A four-state model of the dipole moment μ_z of SeO₂, bounded by hand

SeO₂ lies in the yz plane, with z pointing from Se along the bisector of its two equal bonds. It has Se–O = 1.61 Å and ∠OSeO = 115°. Take the Coulomb Hamiltonian Ĥ of 18 electrons (32 more are frozen) in 11 orbitals: 9a₁² 5b₂² 10a₁² 6b₂² 11a₁² 4b₁² 7b₂² 12a₁² 2a₂² of Hartree–Fock (RHF) in cc-pVDZ, and the lowest 2 of the 3 virtual combinations closest to the STO-3G space. A is the dipole moment μ_z, Σqz over all charges q, about the centre of nuclear charge (in D).

Keep only the RHF determinant Φ and the normalized parts 2a₂² → 5b₁² of ĤΦ, 4b₁ → 5b₁ of AΦ and 7b₂ 2a₂ → 5b₁ 13a₁ of ĤΦ. In that order, rounding defines a finite model. With rows separated by semicolons, the energy above Φ's, in 0.01 Eh, is
H = [0, 13, 0, 14; 13, 54, 19, 14; 0, 19, 43, 11; 14, 14, 11, 93],
and A = −3.448 + 0.1B, with
B = [0, 0, 27, 0; 0, 43, 0, 0; 27, 0, 9, 0; 0, 0, 0, 30].
Enclose ⟨B⟩ in the lowest eigenvector ψ of H, whose eigenvalue is E₀. Bounds are rounded outwards.

The bounds on s² and 2sΔ, and the second proof's energy U, are rounded up before they are used. Widths and the percentage come from the printed numbers.

Without its first row and column, H has Gershgorin discs that start at 54 − 19 − 14 = 21, 43 − 19 − 11 = 13 and 93 − 14 − 11 = 68. By interlacing, its second eigenvalue is at least β = 13. The discs of B give −27 ≤ B ≤ 43. A trial vector with mean energy U and variance σ² is within an angle of ψ whose sine s obeys s² ≤ σ²/(σ² + (β − U)²). If B has mean b and variance Δ² in it, splitting ψ along and across it gives b − 2sΔ − s²(b + 27) ≤ ⟨B⟩ ≤ b + 2sΔ + s²(43 − b).

Φ itself has U = b = 0, σ² = 13² + 14² = 365 and Δ² = 27² = 729. So s² ≤ 365/(365 + 13²) ≈ 0.684, 2sΔ ≤ 44.7, and ⟨B⟩ lies in [−64, 75].

First-order perturbation theory gives (1, −13/54, 0/43, −14/93), and 20 times that rounds to v = (20, −5, 0, −3). Then v·v = 434, Hv = (−107, −52, −128, −69) and Bv = (0, −215, 540, −90), so U = −1673/434 ≈ −3.8548, σ² = 35298/434 − U² ≈ 66.472, b = 1345/434 ≈ 3.099 and Δ² = 345925/434 − b² ≈ 787.5. So s² ≤ 66.472/(66.472 + 16.855²) ≈ 0.190, 2sΔ ≤ 24.5, and ⟨B⟩ lies in [−28, 36].

Correcting each entry but the first by its residual over H_ii − U gives (20, −5 + 71.3/57.9, 128/46.9, −3 + 80.6/96.9), and 5 times that rounds to v = (100, −19, 14, −11). Then v·v = 10678, Hv = (−401, 386, 120, 265) and Bv = (378, −817, 2826, −330), so U = −48669/10678 ≈ −4.5579, σ² = 394422/10678 − U² ≈ 16.164, b = 96517/10678 ≈ 9.039 and Δ² = 8905549/10678 − b² ≈ 752.3. So s² ≤ 16.164/(16.164 + 17.558²) ≈ 0.0499, 2sΔ ≤ 12.3, and ⟨B⟩ lies in [−6, 24].

A second proof needs no gap. If H + λB − L is positive, its mean in ψ gives λ⟨B⟩ ≥ L − E₀ ≥ L − U, with U = −4.557 from the last v. Each L is just under the lowest eigenvalue of H + λB, found numerically, at the best of 12 round λ of each sign. For λ = 0.1 and L = −4.076 that matrix is [4.076, 13, 2.7, 14; 13, 62.376, 19, 14; 2.7, 19, 47.976, 11; 14, 14, 11, 100.076]. Eliminating from the last row up, exactly but shown rounded, leaves [2.1175, 11.0415, 1.1612; 11.0415, 60.4175, 17.4612; 1.1612, 17.4612, 46.7669], then [2.0887, 10.6079; 10.6079, 53.8981], and finally 2.0887 − 10.6079²/53.8981 ≈ 0.0009. All pivots are positive, so ⟨B⟩ ≥ (−4.076 + 4.557)/0.1 = 4.81.

For λ = −0.1 and L = −5.803 that matrix is [5.803, 13, −2.7, 14; 13, 55.503, 19, 14; −2.7, 19, 47.903, 11; 14, 14, 11, 95.803]. Eliminating from the last row up, exactly but shown rounded, leaves [3.7571, 10.9541, −4.3075; 10.9541, 53.4571, 17.3925; −4.3075, 17.3925, 46.64], then [3.3593, 12.5604; 12.5604, 46.9713], and finally 3.3593 − 12.5604²/46.9713 ≈ 0.0006. All pivots are positive, so ⟨B⟩ ≤ (−5.803 + 4.557)/(−0.1) = 12.46.

The second proof's interval is 3.9 times narrower than the first proof's best. Together they put ⟨B⟩ in [4.81, 12.46], and this model's ⟨A⟩ in [−2.967, −2.202] D. Diagonalization (uncertified) gives E₀ = −4.733, a second eigenvalue of 30.5 against β = 13, and ⟨B⟩ = 8.661, of whose size the width is 88%. With all ¹A₁ states of these orbitals, ⟨A⟩ would be −2.83; the bounds cover neither the truncation nor the rounding.